Casimir inequalities for a spin-½ Heisenberg strip with five sites per cell

Each cell n ∈ ℤ has spins aₙ, bₙ, cₙ, dₙ and fₙ of length ½ (ħ = 1), and

H = Σₙ [3 (aₙ·bₙ + aₙ·dₙ + dₙ·bₙ₊₁) + 4 (bₙ·fₙ + cₙ·aₙ₊₁ + fₙ·cₙ₊₁)].

Bound the ground-state energy per cell, e, in exact rationals by adding angular momenta.

Bounds and percentage ranges are rounded outwards (lower ends down, upper ends up). The gap and percentages come from the printed bounds.

Averaged over n, let x = ⟨aₙ·bₙ⟩, y = ⟨aₙ·dₙ + dₙ·bₙ₊₁⟩/2, z = ⟨bₙ·fₙ + cₙ·aₙ₊₁⟩/2 and u = ⟨fₙ·cₙ₊₁⟩, so that e = 3x + 6y + 8z + 4u. A block here is two groups of spins, with one coupling inside each and one between them. The pairs in a group of total length A add up to [A(A + 1) − Σs(s + 1)]/2, and groups of lengths A ≥ B have a scalar product in [−B(A + 1), AB]. A block's lowest level, averaged over its images under the lattice's symmetries, is a linear inequality on the means, and a linear program combines these.

Single bonds give x ≥ −3/4, y ≥ −3/4, z ≥ −3/4 and u ≥ −3/4, so e ≥ −9/4 − 9/2 − 6 − 3 = −63/4 = −15.75.

Blocks of three spins:
- a₁·(b₁ + d₁) ≥ −½×(1 + 1), so x + y ≥ −1 (the last optimum had −3/2).
- b₁·(a₁ + f₁) ≥ −½×(1 + 1), so x + z ≥ −1 (was −3/2).
- a₂·(c₁ + d₂) ≥ −½×(1 + 1), so y + z ≥ −1 (was −3/2).
- f₁·(b₁ + c₂) ≥ −½×(1 + 1), so z + u ≥ −1 (was −3/2).
Then e = (5/2)(x + y) + (1/2)(x + z) + (7/2)(y + z) + 4(z + u) ≥ −5/2 − 1/2 − 7/2 − 4 = −21/2 = −10.5. An optimal point is x = −1/2, y = −1/2, z = −1/2, u = −1/2.

Blocks of up to four spins:
- a₂·(c₁ + b₂ + d₂) ≥ −½×(3/2 + 1), so x + y + z ≥ −5/4 (was −3/2).
- d₁·(a₁ + b₂) ≥ −½×(1 + 1), so y ≥ −1/2.
Then e = 3(x + y + z) + 2y + (y + z) + 4(z + u) ≥ −15/4 − 1 − 1 − 4 = −39/4 = −9.75. An optimal point is x = −1/4, y = −1/2, z = −1/2, u = −1/2. Such blocks of five or six gain nothing in x, y, z and u alone.

All two-group blocks of up to six among seven consecutive spins (ordered a₁, b₁, c₁, d₁, f₁, a₂, …), with 18 unknowns, stay at −39/4.

From above, take products of blocks in which two groups at full length are coupled to their least total spin. The projection theorem gives the moments, and a bond between blocks has their product. Periods of 1 and 2 cells were searched.
- Single spins, repeated every two cells: point a₁, c₁, f₁, b₂, d₂ up and b₁, d₁, a₂, c₂, f₂ down. Then x = −1/4, y = −1/4, z = −1/4 and u = −1/4, so e ≤ −21/4 = −5.25.
- Pairs, repeated every two cells: couple a₁ with d₁ to a singlet, so that ⟨a₁·d₁⟩ = −3/4; likewise c₁ with a₂; likewise f₁ with c₂; likewise b₂ with f₂; likewise d₂ with b₃. Then x = 0, y = (−2×3/4 + 2×0)/4 = −3/8, z = (2×0 − 2×3/4)/4 = −3/8 and u = (−3/4 + 0)/2 = −3/8, so e ≤ −27/4 = −6.75.
- Up to five spins, repeated every two cells: couple a₁ with d₁ to a singlet, so that ⟨a₁·d₁⟩ = −3/4; likewise c₁ with a₂; likewise b₂ with f₂; couple d₂ + f₃ (spin 1) with b₃ + c₄ (spin 1) to a singlet, so that, for example, ⟨d₂·b₃⟩ = −1/2. Then x = 0, y = (−3/4 + 2×0 − 1/2)/4 = −5/16, z = (−1/2 − 2×3/4 + 0)/4 = −1/2 and u = (−1/2 + 0)/2 = −1/4, so e ≤ −55/8 = −6.875.

Numerically, weighted clusters of 13 spins certify e ≥ −9.022 (0.3 s for the best cluster tried), and a matrix-product state of bond dimension 32 certifies e ≤ −8.401 (1 s). The gap between the rational bounds −39/4 and −55/8 is 2.88, about 34% of |e| ≈ 8.401. By the numerical bounds, the rational lower bound's own error is 25 to 47% of that gap.

The matrix-product state has x = −0.27283, y = −0.39979, z = −0.41015 and u = −0.47587 (uncertified). Its excess over −39/4, which includes its own error, is the sum of each inequality's slack times its multiplier:

inequality | slack | multiplier | product
x + y + z ≥ −5/4 | 0.16723 | 3 | 0.5017
y ≥ −1/2 | 0.10021 | 2 | 0.2004
y + z ≥ −1 | 0.19006 | 1 | 0.1901
z + u ≥ −1 | 0.11398 | 4 | 0.4559

These products, from the rounded means, add up to 1.3481.

With coupling J on the z and u bonds, e = 3x + 6y + 2Jz + Ju. The inequalities above give:

J | optimal x, y, z, u | e ≥
0 to 3 | −1/2, −1/2, −1/4, −3/4 | −9/2 − (5/4)J
3 to 6 | −1/4, −1/2, −1/2, −1/2 | −15/4 − (3/2)J
6 to 12 | −1/4, −1/4, −3/4, −1/4 | −9/4 − (7/4)J